Casimir bounds for Mn₈Ni₄ as a triangulated polyhedron with 12 vertices

Sites 1, 2, 3, 5, 8, 9, 10, 11 are Mn²⁺ (s = 5/2); sites 4, 6, 7, 12 are Ni²⁺ (s = 1). H = Σ J Sᵢ·Sⱼ over 30 bonds (model values, cm⁻¹):
J = 8 on 1–6, 2–4, 3–4, 3–6, 3–12, 4–5, 4–8, 5–6, 5–7, 6–11, 7–8, 7–9, 7–11, 8–12, 10–12, 11–12
J = 4 on 1–3, 1–5, 2–3, 2–5, 4–7, 4–12, 6–7, 6–12, 8–9, 8–10, 9–11, 10–11
J = 2 on 1–2, 9–10
Bound E₀, the lowest of its 1.4×10⁸ energies, by splitting H into solvable pieces.

Bounds, including those in the coupled state's steps, are rounded outwards (lower ones down, upper ones up). Gaps, the slack and its shares come from the printed numbers.

If H is a sum of pieces, E₀ is at least the sum of their lowest eigenvalues. S(A) sums the spins on the sites A, so S(A)² = Σ s(s+1) + 2Σ Sᵢ·Sⱼ. Two such spins of sizes a and b, coupled to c (written a ⊗ b → c), have S(A)·S(B) = [c(c+1) − a(a+1) − b(b+1)]/2. Images are under the 8 symmetries generated by (1 2)(4 6)(8 11), (3 5)(7 12)(9 10) and (1 10 2 9)(3 8 5 11)(4 7 6 12).

Minimizing each bond, E₀ ≥ −2×2×(5/2)×(5/2 + 1) − 8×4×(5/2)×(5/2 + 1) − 16×8×1×(5/2 + 1) − 4×4×1×(1 + 1) = −795. That would need S₁·S(2,3,5,6) = −3×8.75 − 3.5 = −29.75, below its minimum −23.75.

A star is a site with some of its neighbours. A linear program shares the couplings among stars:
  2 S₃·S(1,2,4,6,12) ≥ −2×(5/2)×(8 + 1) = −45; likewise S₅·S(1,2,4,6,7), S₈·S(4,7,9,10,12) and S₁₁·S(6,7,9,10,12)
  2 S₄·S(2,3,5,7,8) ≥ −2×1×(11 + 1) = −24 [8 images]
  S₁·S(2,3,5,6) ≥ −(5/2)×(17/2 + 1) = −23.75; likewise S₂·S(1,3,4,5), S₉·S(7,8,10,11) and S₁₀·S(8,9,11,12)
  2 S₄·S(2,3,5,8) ≥ −2×1×(10 + 1) = −22; likewise S₆·S(1,3,5,11), S₇·S(5,8,9,11) and S₁₂·S(3,8,10,11)
  S₁·S(3,5,6) ≥ −(5/2)×(6 + 1) = −17.5; likewise S₂·S(3,4,5), S₉·S(7,8,11) and S₁₀·S(8,11,12)
Pairs in several pieces get their full J: 2×1 = 2 on 1–2; 2 + 2×1 = 4 on 1–3; 3×2 + 2×1 = 8 on 1–6; 4×2 = 8 on 3–4, 3–12; 2×2 = 4 on 4–7 (and pairs equivalent by symmetry). So E₀ ≥ −4×45 − 8×24 − 4×23.75 − 4×22 − 4×17.5 = −625. No weights do better: ⟨Sᵢ·Sⱼ⟩ = −6.25 on 1–2; −7.25 on 1–3; −3 on 1–6; −2.75 on 3–4; −2.5 on 3–12; −1 on 4–7 (and images) obeys all such inequalities at this energy. But it makes S(1,2,3)² = 26.25 + 2×(−6.25 − 2×7.25) = −15.25, below its minimum 0.75.

Adding triangles:
  2 S₄·S(2,3,5,8) ≥ −2×1×(10 + 1) = −22; likewise S₆·S(1,3,5,11), S₇·S(5,8,9,11) and S₁₂·S(3,8,10,11)
  0.5 S(1,2,3)² ≥ 0.5×(1/2)×(3/2) = 0.375; likewise S(1,2,5)², S(8,9,10)² and S(9,10,11)²
  1.5 S(1,3,6)² ≥ 0 [8 images]
  S(3,4,12)² ≥ (1/2)×(3/2) = 0.75 [8 images]
  S₄·S(3,8) ≥ −1×(5 + 1) = −6 [8 images]
Pairs in several pieces get their full J: 2×1 = 2 on 1–2; 3 + 1 = 4 on 1–3; 2×3 + 2 = 8 on 1–6; 3 + 2×2 + 1 = 8 on 3–4; 3×2 + 2×1 = 8 on 3–12; 2×2 = 4 on 4–7 (and pairs equivalent by symmetry). Subtract the squares' s(s+1) terms, 28×2 + 38×8.75 = 388.5. So E₀ ≥ −4×22 + 4×0.375 + 8×0.75 − 8×6 − 388.5 = −517. Bicliques such as S(3,5)·S(1,2,4,6) gain nothing.

S(A)², S(B)² and S(A)·S(B) commute, so mixed pieces are solvable too, bonded or not:
  2.7 S₃·S(1,2,4,6,12) + 0.5 S(1,2,4,6,12)² is least at 5/2 ⊗ 6 → 7/2: 2.7×(−17.5) + 0.5×42 = −26.25 [4 images]
  −0.35 S(3,8)·S(5,6,7,11) + 0.05 S(3,8)² + 0.3 S(5,6,7,11)² is least at 5 ⊗ 2 → 7: −0.35×10 + 0.05×30 + 0.3×6 = −0.2 [4 images]
  2.05 S₄·S(2,3,5,7,8) + 0.175 S(2,3,5,7,8)² is least at 1 ⊗ 5 → 4: 2.05×(−6) + 0.175×30 = −7.05 [8 images]
  −S(1,6)·S(4,7,12) + 0.45 S(1,6)² + 0.35 S(4,7,12)² is least at 5/2 ⊗ 3 → 11/2: −7.5 + 0.45×8.75 + 0.35×12 = 0.6375 [4 images]
  −0.7 S₃·S(8,10,11,12) + 0.3 S(8,10,11,12)² is least at 5/2 ⊗ 5/2 → 5: −0.7×6.25 + 0.3×8.75 = −1.75 [4 images]
  −0.35 S(1,6)·S(4,7) + 0.1 S(1,6)² − 0.35 S(4,7)² is least at 7/2 ⊗ 2 → 11/2: −0.35×7 + 0.1×15.75 − 0.35×6 = −2.975 [8 images]
  −0.3 S₁·S₄ ≥ −0.3×(5/2)×1 = −0.75; likewise S₂·S₆, S₇·S₁₀ and S₉·S₁₂
  −1.2 S₃·S₅ ≥ −1.2×(5/2)×(5/2) = −7.5; likewise S₈·S₁₁
Pairs in several pieces get their full J: 2×1 = 2 on 1–2; 2.7 + 0.6 + 2×0.35 = 4 on 1–3; 2×1 − 0.3 − 2×0.35 − 1 = 0 on 1–4; 2×2.05 + 2×1 + 0.9 + 0.6 + 2×0.2 = 8 on 1–6; 1 + 0.35 − 0.35 − 1 = 0 on 1–7; 2×0.35 − 0.7 = 0 on 1–11; 2.7 + 2×2.05 + 2×0.6 + 0.35 − 0.35 = 8 on 3–4; 2×0.6 + 4×0.35 − 4×0.35 − 1.2 = 0 on 3–5; 2×0.35 − 2×0.35 = 0 on 3–7; 0.6 + 4×0.35 + 0.1 − 2×0.35 − 2×0.7 = 0 on 3–8; 2.7 + 2×2.05 + 2×0.6 + 2×0.35 − 0.7 = 8 on 3–12; 2×1 + 2×0.7 − 4×0.35 − 2×1 = 0 on 4–6; 2×2.05 + 2×1 + 2×0.7 + 0.6 − 2×0.35 − 2×0.7 − 2×1 = 4 on 4–7 (and pairs equivalent by symmetry). Subtract the squares' s(s+1) terms, 18.6×8.75 + 12.2×2 = 187.15. So E₀ ≥ −4×26.25 − 4×0.2 − 8×7.05 + 4×0.6375 − 4×1.75 − 8×2.975 − 4×0.75 − 2×7.5 − 187.15 = −395.6.

Any state's mean energy bounds E₀ from above. A collinear state with 3, 5, 8, 11 down frustrates 1–2, 1–6, 2–4, 4–7, 4–12, 6–7, 6–12, 7–9, 9–10, 10–12 and gives −8×25 − 12×20 + 4×4 + 2×12.5 + 4×20 = −319. In a coupled state Sᵢ acts as gᵢS(A) (projection theorem), with g = 1 at first. Joining A to B adds the energy K times the product S(A)·S(B), where K = Σ J gᵢgⱼ over the bonds between them:
  Align S(1,2) to 5: g = 1/2, inner bonds 2×6.25 = 12.5.
  Align S(3,5) to 5: g = 1/2.
  Align S(6,7,9,10,12) to 8: g = 1/8 for s = 1 and 5/16 for s = 5/2, inner bonds 2×4×1 + 2×8×2.5 + 2×6.25 = 60.5.
  S(6,7,9,10,12) with S₁₁, 8 ⊗ 5/2 → 11/2: product (35.75 − 72 − 8.75)/2 = −22.5, K = 3×8×(1/8) + 2×4×(5/16) = 5.5, energy −123.75; g scales by (72 − 22.5)/35.75 = 18/13 and −5/13.
  S₄ with S(6,7,9,10,11,12), 1 ⊗ 11/2 → 13/2: product (48.75 − 2 − 35.75)/2 = 5.5, K = 2×4×(9/52) = 18/13, energy 99/13; g scales by (2 + 5.5)/48.75 = 2/13 and 11/13.
  S(4,6,7,9,10,11,12) with S₈, 13/2 ⊗ 5/2 → 4: product (20 − 48.75 − 8.75)/2 = −18.75, K = 8×(2/13) + 2×8×(99/676) + 2×4×(495/1352) = 1099/169, energy < −121.930; g scales by (48.75 − 18.75)/20 = 3/2 and −1/2.
  S(1,2) with S(4,6…12), 5 ⊗ 4 → 9: product (90 − 30 − 20)/2 = 20, K = 8×(297/1352)×(1/2) + 8×(3/13)×(1/2) = 609/338, energy 6090/169; g scales by (30 + 20)/90 = 5/9 and 4/9.
  S(1,2,4,6…12) with S(3,5), 9 ⊗ 5 → 4: product (20 − 90 − 30)/2 = −50, K = 4×4×(5/18)×(1/2) + 2×8×(4/39)×(1/2) + 4×8×(33/338)×(1/2) = 7004/1521, energy < −230.243.
So E₀ ≤ 12.5 + 60.5 − 123.75 + 99/13 − 121.930 + 6090/169 − 230.243 < −359.27, with S = 4.

method | certified E₀ | relative gap to −373.28
30 bonds | ≥ −795.00 | 113%
+ 376 stars | ≥ −625.00 | 67%
+ 20 triangles | ≥ −517.00 | 39%
+ 65 bicliques | ≥ −517.00 | 39%
38 pieces as above | ≥ −395.60 | 6.0%
best mixed pieces found on pairs, ≤ 6 connected sites, stars or bicliques (0.2 s) | ≥ −390.77 | 4.7%
SDP, ⟨O†O⟩ ≥ 0 for O linear in the spins (15 moments, <0.1 s) | ≥ −492.84 | 32%
SDP, O quadratic (360 moments, 0.4 s) | ≥ −375.82 | 0.68%
collinear | ≤ −319.00 | 15%
coupled | ≤ −359.27 | 3.8%
matrix-product state (80 multiplets kept, S = 2, 7 s) | ≤ −373.28 | 0

Uncertified ⟨Sᵢ·Sⱼ⟩, averaged over images, in the matrix-product state (coupled state in brackets): 1.77 (6.25) on 1–2, −5.74 (−6.95) on 1–3, 1.31 (2.38) on 1–6, −2.60 (−2.64) on 3–4, −2.67 (−2.64) on 3–12, 0.84 (0.98) on 4–7. The last split's slack, −373.28 + 395.6 = 22.32, divides among its pieces by how far their means in that state (from unrounded correlations) exceed their minima:
piece | mean | minimum | share with images
−0.7 S₃·S(8,10,11,12) + 0.3 S(8,10,11,12)² | −0.13 | −1.75 | 29%
−S(1,6)·S(4,7,12) + 0.45 S(1,6)² + 0.35 S(4,7,12)² | 1.55 | 0.6375 | 16%
2.05 S₄·S(2,3,5,7,8) + 0.175 S(2,3,5,7,8)² | −6.67 | −7.05 | 14%
−0.35 S(3,8)·S(5,6,7,11) + 0.05 S(3,8)² + 0.3 S(5,6,7,11)² | 0.52 | −0.2 | 13%
2.7 S₃·S(1,2,4,6,12) + 0.5 S(1,2,4,6,12)² | −25.55 | −26.25 | 13%
−0.35 S(1,6)·S(4,7) + 0.1 S(1,6)² − 0.35 S(4,7)² | −2.63 | −2.975 | 12%
−1.2 S₃·S₅ | −7.26 | −7.5 | 2%
−0.3 S₁·S₄ | −0.70 | −0.75 | 1%